Is the CCSD density matrix that of any state? HSeCl with Cl–Se–H at 180°, (14e, 9o)

The model geometry is Cs, with these bond lengths in Å: Se–Cl 2.18; Se–H 1.47. Angle: H–Se–Cl 95°. From there the angle Cl–Se–H is set to 180°. H is the Coulomb Hamiltonian of 14 electrons in the 9 natural orbitals of a ¹A′ CASSCF/cc-pVDZ solution, with 19 inner orbitals (14 a′, 5 a″) kept full. This finite model is defined by its integrals in double precision, and its lower bounds say nothing about the continuum.

Orbitals (Cs labels; main atomic weights):
1 (a″): π(Se–Cl); Cl 3p 85%, Se 4p 14%
2 (a′): mainly s; Cl 3s 85%, Se 4s 9%
3 (a″): π*(Se–Cl); Se 4p 85%, Cl 3p 14%
4 (a′): mainly s; Se 4s 76%, Cl 3s 10%
5 (a′): Cl 3pπ
6 (a′): σ(Se–Cl, Se–H); Se 4p 44%, Cl 3p 27%
7 (a′): mixed; Se 4p 50%, Cl 3p 30%
8 (a′): σ*(Se–Cl, Se–H); Se 4p 47%, Cl 3p 31%
9 (a′): σ*(Se–Cl, Se–H); Se 4p 46%, H 1s 38%

The determinant Φ with occupations |222222200⟩ lies at −2859.6876 hartree. E is H's lowest singlet eigenvalue, in millihartree (mEh) from there, and −E will be called the correlation energy. Which positivity conditions do the CCSD moments break, and does that take the CCSD energy below E?

Energy bounds are rounded outwards (lower ones down, upper ones up), and the Hartree–Fock, MP2, CCSD and CCSD(T) energies towards E. The bounds' gaps, and the percentages that follow, come from the printed numbers.

⟨H⟩ is linear in the one- and two-electron density matrices (the moments), so its minimum under conditions that every state obeys is a lower bound, here certified in interval arithmetic. The minimizing moments are called the optimum. With annihilators a, occupations n = a†a and their total N, ⟨B†B⟩ ≥ 0 for any linear combination B of monomials aa (D), a†a† (Q) or a†a (G). For aaa (T1) or a†aa (T2), the three-electron terms cancel in ⟨B†B + BB†⟩ ≥ 0. The moments are spin-invariant, and obey the sum rules ⟨X(N − 14)⟩ = ⟨XS_z⟩ = 0 for X = 1 or a†a.

Full CI (302 ¹A′ functions) gives a state Ψ with the leading weights |222222200⟩ 0.484, |222222020⟩ 0.469, |222221111⟩ 0.028, |222211220⟩ 0.0065, |222220202⟩ 0.0026, |222220022⟩ 0.0025. Ψ proves E ≤ −93.899 and is numerically exact, so a lower bound's gap to that is its own slack. MP2, CCSD (iterated from the CISD amplitudes) and CCSD(T) are floating-point values for the same H, on the restricted Hartree–Fock solution that Φ relaxes to. Its HOMO–LUMO gap is 0.24 hartree. In mEh from Φ, it lies at −8.113, MP2 at −45.443, CCSD at −92.400 and CCSD(T) at −96.343.

The CCSD moments are symmetrized matrix elements between its left (Λ) and right states. They obey the sum rules and give its energy, but since the two states differ, squares need not be positive. Like the optima, they are uncertified. In this selection, n with no arrow counts both spins, and S is an orbital's spin.
rounded mean of | Ψ | CCSD | DQG+T1+T2 | DQG
n₁ | 2.000 | 2.000 | 2.000 | 1.999
n₂ | 1.999 | 2.000 | 1.999 | 1.999
n₃ | 1.999 | 2.000 | 1.999 | 1.994
n₄ | 1.996 | 1.997 | 1.996 | 1.993
n₅ | 1.990 | 1.994 | 1.990 | 1.981
n₆ | 1.951 | 1.950 | 1.951 | 1.953
n₇ | 1.025 | 1.035 | 1.026 | 1.035
n₈ | 0.994 | 0.977 | 0.994 | 0.997
n₉ | 0.045 | 0.047 | 0.046 | 0.049
a†₈↑a†₈↓a₇↓a₇↑ | −0.479 | −0.481 | −0.478 | −0.466
a†₉↑a†₉↓a₆↓a₆↑ | −0.070 | −0.077 | −0.070 | −0.082
a†₉↑a†₉↓a₄↓a₄↑ | −0.019 | −0.018 | −0.019 | −0.033
S₈·S₉ | −0.015 | −0.017 | −0.015 | −0.012
S₆·S₇ | −0.014 | −0.017 | −0.015 | −0.012

An eigenvalue is the least value of a condition's mean square over B with coefficients of norm 1. For the CCSD moments:
condition | eigenvalue | its operator B
D | −0.0017 | 0.74 a₉↓a₉↑ − 0.43 a₉↓a₈↑ + 0.43 a₉↑a₈↓ − 0.18 a₈↓a₈↑ − 0.18 a₇↓a₇↑ + …
Q | −0.0033 | 0.55 a†₇↑a†₇↓ + 0.51 a†₈↑a†₈↓ − 0.40 a†₆↑a†₆↓ − 0.22 a†₆↑a†₇↓ + 0.22 a†₆↓a†₇↑ + …
G | −0.0029 | 0.38 a†₇↑a₉↑ + 0.38 a†₇↓a₉↓ + 0.33 a†₇↑a₈↑ + 0.33 a†₇↓a₈↓ + 0.32 a†₈↑a₇↑ + …
T1 | −0.0037 | 0.60 a₉↑a₇↓a₇↑ + 0.57 a₉↑a₈↓a₈↑ − 0.29 a₉↑a₈↓a₅↑ + 0.27 a₉↑a₈↑a₅↓ − 0.16 a₉↑a₆↓a₆↑ + …
T2 | −0.0068 | 0.59 a†₇↓a₈↓a₈↑ + 0.39 n₇↓a₇↑ − 0.38 n₈↑a₇↑ − 0.38 n₈↓a₇↑ − 0.18 n₉↓a₇↑ + …

CCSD violates D, for example on orbitals 6 [σ(Se–Cl, Se–H)] and 9 [σ*(Se–Cl, Se–H)]. Take B₁ = a₆↓a₆↑ and B₂ = a₉↓a₉↑.
rounded mean of | Ψ | CCSD
B₁†B₁ = n₆↑n₆↓ | 0.95661 | 0.95539
B₂†B₂ = n₉↑n₉↓ | 0.00673 | 0.00603
B₁†B₂ = a†₆↑a†₆↓a₉↓a₉↑ | −0.07006 | −0.07736
In the last column the cross term's size exceeds the Cauchy–Schwarz limit √(0.95539×0.00603) = 0.07590. For B = B₁ + 12B₂, ⟨B†B⟩ = 0.95539 + 144×0.00603 − 24×0.07736 = −0.03293, against 0.24429 in Ψ.

CCSD violates Q, for example on orbitals 7 [mixed] and 8 [σ*(Se–Cl, Se–H)]. Take B₁ = a†₈↑a†₈↓ and B₂ = a†₇↑a†₇↓.
rounded mean of | Ψ | CCSD
B₁†B₁ = (1−n₈↑)(1−n₈↓) = 1 − n₈↑ − n₈↓ + n₈↑n₈↓ | 0.4875 | 0.4938
B₂†B₂ = (1−n₇↑)(1−n₇↓) = 1 − n₇↑ − n₇↓ + n₇↑n₇↓ | 0.4720 | 0.4651
B₁†B₂ = a₈↓a₈↑a†₇↑a†₇↓ = a†₇↑a†₇↓a₈↓a₈↑ | −0.4791 | −0.4812
In the last column the cross term's size exceeds the Cauchy–Schwarz limit √(0.4938×0.4651) = 0.4792. For B = B₁ + B₂, ⟨B†B⟩ = 0.4938 + 0.4651 − 2×0.4812 = −0.0035, against 0.0013 in Ψ.

CCSD violates G, for example on orbitals 6 [σ(Se–Cl, Se–H)], 7 [mixed] and 8, 9 [σ*(Se–Cl, Se–H)]. Take B₁ = a†₉↑a₆↓, B₂ = a†₇↑a₈↓ and B₃ = a†₆↑a₉↓.
rounded mean of | Ψ | CCSD
B₁†B₁ = n₆↓(1−n₉↑) = n₆↓ − n₆↓n₉↑ | 0.9682 | 0.9680
B₂†B₂ = (1−n₇↑)n₈↓ = n₈↓ − n₇↑n₈↓ | 0.4821 | 0.4765
B₃†B₃ = (1−n₆↑)n₉↓ = n₉↓ − n₆↑n₉↓ | 0.0153 | 0.0165
B₁†B₂ = a†₆↓a₉↑a†₇↑a₈↓ = −a†₆↓a†₇↑a₉↑a₈↓ | −0.0720 | −0.0776
B₁†B₃ = a†₆↓a₉↑a†₆↑a₉↓ = −a†₆↑a†₆↓a₉↓a₉↑ | 0.0701 | 0.0774
B₂†B₃ = a†₈↓a₇↑a†₆↑a₉↓ = −a†₆↑a†₈↓a₉↓a₇↑ | −0.0710 | −0.0796
For B = B₁ − 2B₂ − 12B₃, the last column gives ⟨B†B⟩ = 0.9680 + 4×0.4765 + 144×0.0165 + 4×0.0776 − 24×0.0774 − 48×0.0796 = −0.1180, against 0.2974 in Ψ.

CCSD violates T1, for example on orbitals 7 [mixed] and 8, 9 [σ*(Se–Cl, Se–H)]. Take B₁ = a₉↑a₈↓a₈↑ and B₂ = a₉↑a₇↓a₇↑ (braces are anticommutators).
rounded mean of | Ψ | CCSD
{B₁†, B₁} = n₈↑n₈↓n₉↑ + (1−n₈↑)(1−n₈↓)(1−n₉↑) = 1 − n₈↑ − n₈↓ − n₉↑ + n₈↑n₈↓ + n₈↑n₉↑ + n₈↓n₉↑ | 0.4879 | 0.4879
{B₂†, B₂} = n₇↑n₇↓n₉↑ + (1−n₇↑)(1−n₇↓)(1−n₉↑) | 0.4726 | 0.4715
{B₁†, B₂} = [n₉↑ + (1−n₉↑)]a†₈↑a†₈↓a₇↓a₇↑ = a†₈↑a†₈↓a₇↓a₇↑ | −0.4791 | −0.4812
In the last column the cross term's size exceeds the Cauchy–Schwarz limit √(0.4879×0.4715) = 0.4796. For B = B₁ + B₂, ⟨B†B + BB†⟩ = 0.4879 + 0.4715 − 2×0.4812 = −0.0030, against 0.0023 in Ψ.

CCSD violates T2, for example on orbitals 3 [π*(Se–Cl)], 7 [mixed] and 8 [σ*(Se–Cl, Se–H)]. Take B₁ = a†₃↓a₈↓a₈↑ and B₂ = a†₃↓a₇↓a₇↑.
rounded mean of | Ψ | CCSD
{B₁†, B₁} = (1−n₃↓)n₈↑n₈↓ + n₃↓(1−n₈↑)(1−n₈↓) = n₃↓ − n₃↓n₈↑ − n₃↓n₈↓ + n₈↑n₈↓ | 0.4877 | 0.4937
{B₂†, B₂} = (1−n₃↓)n₇↑n₇↓ + n₃↓(1−n₇↑)(1−n₇↓) | 0.4722 | 0.4653
{B₁†, B₂} = [(1−n₃↓) + n₃↓]a†₈↑a†₈↓a₇↓a₇↑ = a†₈↑a†₈↓a₇↓a₇↑ | −0.4791 | −0.4812
In the last column the cross term's size exceeds the Cauchy–Schwarz limit √(0.4937×0.4653) = 0.4793. For B = B₁ + B₂, ⟨B†B + BB†⟩ = 0.4937 + 0.4653 − 2×0.4812 = −0.0034, against 0.0017 in Ψ.

The lower bounds L are:
conditions | L | gap over −E | seconds
DQ | −170.278 | 81% | 1.3
DQG | −97.414 | 3.7% | 2.0
DQG+T1 | −96.906 | 3.2% | 2.9
DQG+T1+T2 | −94.048 | 0.16% | 28
Each comes with an identity ⟨H⟩ − L = a sum of squares, which holds for any moments that obey the sum rules. Split by condition, the certificates found give, in mEh:
certificate | moments | D | Q | G | T1 | T2 | rounding | ⟨H⟩ − L
DQ | Ψ | 11.255 | 65.123 | – | – | – | 0.001 | 76.379
DQ | CCSD | 10.844 | 67.033 | – | – | – | 0.001 | 77.878
DQG | Ψ | 0.217 | 1.290 | 2.008 | – | – | 0.000 | 3.515
DQG | CCSD | 0.164 | 1.540 | 3.311 | – | – | −0.001 | 5.014
DQG+T1 | Ψ | 0.000 | 1.036 | 1.573 | 0.397 | – | 0.001 | 3.007
DQG+T1 | CCSD | 0.000 | 1.415 | 2.609 | 0.481 | – | 0.001 | 4.506
DQG+T1+T2 | Ψ | 0.000 | 0.020 | 0.000 | 0.000 | 0.129 | 0.000 | 0.149
DQG+T1+T2 | CCSD | 0.000 | 0.187 | 0.001 | 0.000 | 1.460 | 0.000 | 1.648

CCSD is at least 1.499 mEh above E (about 1.6% of −E), although no state has its moments. Only DQG+T1+T2 shows that CCSD(T) is below E, and puts it at least 2.295 mEh below (about 2.4% of −E). MP2 is at least 48.456 mEh above E (about 52% of −E).